Two-dimensional Be³⁺ in an anisotropic trap, odd in x: a lower bound from the local energy, built term by term

An electron moves in the xz plane at distance r from a charge 4 fixed at the origin, and at distance ρ from the z axis. A harmonic trap centred on the origin has frequency 40 along z and 10 across. E is the lowest level that is odd in x. In atomic units
  H = −∇²/2 + V, with V = −4/r + 50ρ² + 800z².
A large variational calculation gives E ≈ 20.6450 (computed). The task is to prove a lower bound without a basis set.

The configurations are 0 ≤ ρ ≤ r, and V = −4/r + 800r² − 750ρ². The lowest state is unique and has no nodes beyond those that its symmetry forces, so it is χ times a function of r and ρ², where χ = x. As ∇²χ = 0, ∇²(χf) = χΔf, where Δf = ∇²f + 2∇χ·∇f/χ. Then, off the axis,
  |∇r|² = 1, |∇ρ|² = 1, ∇r·∇ρ = ρ/r, Δr = 3/r, Δρ = 2/ρ.

The local energy of φ = χ exp(−S) is
  W = Hφ/φ = V + ΔS/2 − |∇S|²/2.
For any state ψ of this form, integration by parts gives ⟨ψ|H − W|ψ⟩ = ∫|∇ψ − ψ∇φ/φ|²/2 ≥ 0, so E ≥ inf W (Barta's inequality). Here S must be finite inside the region. It may have cusps, but no kink across a line, which would add a delta function to W. W is concave in the coefficients of S, so optimizing them is a convex problem with one constraint for each configuration, and only a few constraints are active. Adding a multiple of f to S changes W at the rate Δf/2 − ∇S·∇f. It can raise the best bound by at most its coefficient times the sum of these rates, weighted by the active constraints' Lagrange multipliers. Limits are for ε → 0⁺. Where W diverges, the constraint is that its leading coefficient is not negative, and the rates are those of that coefficient. The rates use the printed coefficients. Multipliers and optimized values are only computed. The multipliers add up to 1, apart from those where W diverges, and negligible ones are left out. “Proved” means that W ≥ the bound, with its denominators cleared, was verified rigorously for all configurations by Bernstein subdivision. Proved bounds are rounded down, and the gaps and their percentages come from the bounds and E as printed.

Start with S = αr, for which
  W = (3α − 8)/(2r) − α²/2 + 800r² − 750ρ².
With α = 5, E ≥ 3.5 is proved, which leaves a gap of 17 to the computed E.
At the optimum, the active constraint is:
  (1) r = 0.315, ρ = 0.315 (perpendicular to the axis): multiplier 1
Constraint (1) lies on r = ρ, where
  W = (3α − 8)/(2ρ) − α²/2 + 50ρ².

Each new term comes from a scan of simple ones, with constants sized from the variational wave function. Every candidate in turn is added, with all the coefficients roughly optimized, and one is picked by how much of the gap it closes, with a penalty for a long Δf. The other candidates shown are sampled afterwards, favouring those that gain, but leaving out any that beat it or nearly tie. Pairs of the candidates shown are tried too, though some may be skipped. A pair is kept only if it looks clearly better than those tried that include the term picked and have no tiny coefficient. The search also tries dropping a term that it added earlier, or changing any constant in it. These tries are reported only when they are adopted.

Round 1. About 55 candidates are tried for a term βf, including these:
  f = r² − ρ², Δf = 2.
  f = ρ²/r, Δf = 6/r − 5ρ²/r³.
  f = ln(1 + r), Δf = 3/(r(1 + r)) − 1/(1 + r)².
  f = ln(0.03 + r²), Δf = 8/(0.03 + r²) − 4r²/(0.03 + r²)².
  f = ρ²/(1 + r)², Δf = 6/(1 + r)² − 14ρ²/(r(1 + r)³) + 6ρ²/(1 + r)⁴.
  f = ln(0.3 + r), Δf = 3/(r(0.3 + r)) − 1/(0.3 + r)².
  f = (r² − ρ²)/(1 + r), Δf = 2/(1 + r) − 7r/(1 + r)² + 7ρ²/(r(1 + r)²) + 2r²/(1 + r)³ − 2ρ²/(1 + r)³.
With all the coefficients optimized again:
  f | rate at (1) | best β | bound
  r² − ρ² | 1 | 12 | 15.2
  ρ²/r | −3.4 | −1.2 | 6.9
  ln(1 + r) | −0.47 | −9.2 | 6.1
  ln(0.03 + r²) | −5.3 | −0.76 | 6.3
  ρ²/(1 + r)² | −0.52 | −13 | 9.6
  ln(0.3 + r) | −1.7 | −1.3 | 5.2
  (r² − ρ²)/(1 + r) | 0.76 | 13 | 13.3
Keep r² − ρ², so that S = αr + β(r² − ρ²).
With β = 11.6 and α = 4.5, E ≥ 15.1 is proved, which leaves a gap of 5.5.
At the optimum, the active constraints are:
  (1) r = 0.31, ρ = 0.31 (perpendicular to the axis): W = −α²/2 + 150α/31 + β − 50209/6200, multiplier 0.68
  (2) r = 0.18, ρ = 0 (along the axis): W = −α²/2 − 9αβ/25 − 81β²/1250 + 25α/3 + β + 832/225, multiplier 0.32
Constraint (2) lies on ρ = 0, where
  W = (3α − 8)/(2r) + β + 800r² − (α + 2βr)²/2.

Round 2. About 55 candidates are tried for a term γf, including these:
  f = ρ²/(1 + r), Δf = 6/(1 + r) − 7ρ²/(r(1 + r)²) + 2ρ²/(1 + r)³.
  f = ln(0.03 + ρ²), Δf = 6/(0.03 + ρ²) − 4ρ²/(0.03 + ρ²)².
  f = (r² − ρ²)/(0.1 + r²), Δf = 2/(0.1 + r²) − 16r²/(0.1 + r²)² + 16ρ²/(0.1 + r²)² + 8r⁴/(0.1 + r²)³ − 8r²ρ²/(0.1 + r²)³.
  f = ln(0.3 + ρ²), Δf = 6/(0.3 + ρ²) − 4ρ²/(0.3 + ρ²)².
One more from the sample is left out, because its weighted sum of rates is unreliable.
With all the coefficients optimized again:
  f | rates at (1), (2) | weighted sum | best γ | bound
  ρ²/(1 + r) | −0.18, 2.5 | 0.68 | 5.5 | 18.5
  ln(0.03 + ρ²) | −10, 100 | 25 | 0.083 | 16.0
  (r² − ρ²)/(0.1 + r²) | 5.1, −23 | −3.9 | −0.49 | 16.5
  ln(0.3 + ρ²) | −0.69, 10 | 2.7 | 1.4 | 18.6
Keep ln(0.3 + ρ²), so that S = αr + β(r² − ρ²) + γ ln(0.3 + ρ²).
With γ = 1.4, β = 16.86 and α = 2.7, E ≥ 18.5 is proved, which leaves a gap of 2.1.
At the optimum, the active constraints are:
  (1) r = 0.339, ρ = 0.326 (at 74° to the axis): multiplier 0.6
  (2) r = 0.351, ρ = 0.35 (at 86° to the axis): multiplier 0.24
  (3) r = 0.193, ρ = 0 (along the axis): multiplier 0.16
  (4) r = ε, ρ = 0 (at the origin, along the axis): εW → 3α/2 − 4, multiplier 0.78

Round 3. About 50 candidates are tried for a term δf, including these:
  f = ρ²/(0.3 + ρ²), Δf = 6/(0.3 + ρ²) − 14ρ²/(0.3 + ρ²)² + 8ρ⁴/(0.3 + ρ²)³.
  f = ρ²/(1 + r).
  f = ln(0.1 + r²), Δf = 8/(0.1 + r²) − 4r²/(0.1 + r²)².
  f = ln(0.1 + r), Δf = 3/(r(0.1 + r)) − 1/(0.1 + r)².
  f = ln(0.3 + r²), Δf = 8/(0.3 + r²) − 4r²/(0.3 + r²)².
  f = ln(0.03 + ρ²).
With all the coefficients optimized again:
  f | rates at (1), (2), (3), (4) | weighted sum | best δ | bound
  ρ²/(0.3 + ρ²) | −2.2, −2.8, 10, 0 | −0.39 | −0.21 | 18.61
  ρ²/(1 + r) | −0.35, −0.65, 2.5, 0 | 0.034 | no gain (meaning under about 1% of what is left to gain)
  ln(0.1 + r²) | −4.4, −3.0, −0.71, 0 | −3.5 | −0.66 | 19.51
  ln(0.1 + r) | −5.5, −4.2, −11, 15 | 5.6 | 0.25 | 18.91
  ln(0.3 + r²) | −1.0, −0.35, 0.67, 0 | −0.58 | −1.1 | 18.79
  ln(0.03 + ρ²) | −13, −14, 100, 0 | 4.8 | no gain
Keep ln(0.1 + r²), so that S = αr + β(r² − ρ²) + γ ln(0.3 + ρ²) + δ ln(0.1 + r²).
With δ = −0.7, γ = 2.3, β = 18.8 and α = 3.52, E ≥ 19.46 is proved, which leaves a gap of 1.2.
At the optimum, the active constraints are:
  (1) r = 0.35, ρ = 0.35 (perpendicular to the axis): multiplier 0.72
  (2) r = 0.123, ρ = 0.004 (at 2° to the axis): multiplier 0.22
  (3) r = 0.54, ρ = 0.41 (at 49° to the axis): multiplier 0.06

Round 4. About 50 candidates are tried for a term ηf, including these:
  f = ρ²/(1 + r).
  f = ρ⁴/(0.1 + r)⁴, Δf = 20ρ²/(0.1 + r)⁴ − 44ρ⁴/(r(0.1 + r)⁵) + 20ρ⁴/(0.1 + r)⁶.
  f = ln(0.3 + r²).
  f = ρ⁴/(0.3 + r)⁴, Δf = 20ρ²/(0.3 + r)⁴ − 44ρ⁴/(r(0.3 + r)⁵) + 20ρ⁴/(0.3 + r)⁶.
  f = ρ²/(0.03 + ρ²), Δf = 6/(0.03 + ρ²) − 14ρ²/(0.03 + ρ²)² + 8ρ⁴/(0.03 + ρ²)³.
  f = ln(0.1 + r).
  f = ρ⁴/(r³(1 + r)), Δf = 20ρ²/(r³(1 + r)) − 21ρ⁴/(r⁵(1 + r)) − 5ρ⁴/(r⁴(1 + r)²) + 2ρ⁴/(r³(1 + r)³).
With all the coefficients optimized again:
  f | rates at (1), (2), (3) | weighted sum | best η | bound
  ρ²/(1 + r) | −0.715, 2.67, −0.314 | 0.054 | 6.0 | 19.79
  ρ⁴/(0.1 + r)⁴ | −7.9, 0.065, 8.8 | −5.1 | −0.022 | 19.60
  ln(0.3 + r²) | −0.40, 7.2, −19 | 0.16 | 0.16 | 19.52
  ρ⁴/(0.3 + r)⁴ | −1.6, 0.0050, 2.1 | −1.0 | −0.20 | 19.67
  ρ²/(0.03 + ρ²) | −4.9, 100, −3.6 | 18 | 0.021 | 19.69
  ln(0.1 + r) | −4.3, 15, −18 | −0.88 | −0.33 | 19.68
  ρ⁴/(r³(1 + r)) | −5.1, 0.076, 6.1 | −3.3 | −0.019 | 19.56
Keep ρ²/(1 + r), so that S = αr + β(r² − ρ²) + γ ln(0.3 + ρ²) + δ ln(0.1 + r²) + ηρ²/(1 + r).
With η = 6, δ = −0.4, γ = 0.6, β = 19.04 and α = 2.8, E ≥ 19.77 is proved, which leaves a gap of 0.88.
At the optimum, the active constraints are:
  (1) r = 0.38, ρ = 0.38 (perpendicular to the axis): multiplier 0.71
  (2) r = 0.124, ρ = 0 (along the axis): multiplier 0.27
  (3) r = 0.6, ρ = 0 (along the axis): multiplier 0.02

Round 5. The term ln(0.3 + ρ²) now adds little, as the others alone can reach 19.78.
Drop it, so that S = αr + β(r² − ρ²) + δ ln(0.1 + r²) + ηρ²/(1 + r).
With η = 8.4, δ = −0.4, β = 19.05 and α = 2.72, E ≥ 19.75 is proved, which leaves a gap of 0.90.
At the optimum, the active constraints are:
  (1) r = 0.4, ρ = 0.4 (perpendicular to the axis): multiplier 0.68
  (2) r = 0.126, ρ = 0.001 (at 0° to the axis): multiplier 0.3
  (3) r = 0.6, ρ = 0 (along the axis): multiplier 0.02
  (4) r = ε, ρ = 0 (at the origin, along the axis): εW → 3α/2 − 4, multiplier 0.013

Round 6. About 50 candidates are tried for a term γf, including these:
  f = ln(0.03 + r²).
  f = ρ²/(0.03 + ρ²).
  f = ρ⁴/(0.03 + r²), Δf = 20ρ²/(0.03 + r²) − 24ρ⁴/(0.03 + r²)² + 8r²ρ⁴/(0.03 + r²)³.
  f = ρ⁴/(0.3 + r)⁴.
  f = ln(0.3 + r²).
With all the coefficients optimized again:
  f | rates at (1), (2), (3), (4) | weighted sum | best γ | bound
  ln(0.03 + r²) | −11.4, 35.6, −70.0, 0 | 1.5 | 0.031 | 19.82
  ρ²/(0.03 + ρ²) | −4.0, 100, 100, 0 | 29 | 0.011 | 19.98
  ρ⁴/(0.03 + r²) | −2.1, 0.00022, 0, 0 | −1.4 | −0.42 | 20.03
  ρ⁴/(0.3 + r)⁴ | −2.1, 0.00030, 0, 0 | −1.4 | −0.69 | 20.28
  ln(0.3 + r²) | −2.6, 7.0, −40, 0 | −0.47 | −0.10 | 19.79
Keep ρ⁴/(0.3 + r)⁴, so that S = αr + β(r² − ρ²) + δ ln(0.1 + r²) + ηρ²/(1 + r) + γρ⁴/(0.3 + r)⁴.
With γ = −0.7, η = 9.1, δ = −0.374, β = 19.06 and α = 2.67, E ≥ 20.26 is proved, which leaves a gap of 0.39.

In all, S = 2.67r + 19.06(r² − ρ²) − 0.374 ln(0.1 + r²) + 9.1ρ²/(1 + r) − 0.7ρ⁴/(0.3 + r)⁴
gives E ≥ 20.26. The gap is 2.2% of the first one. Optimized, all the terms give 20.28, and leaving out one that was added earlier would give:
  without r² − ρ²: 11.2
  without ln(0.1 + r²): 19.01
  without ρ²/(1 + r): 16.2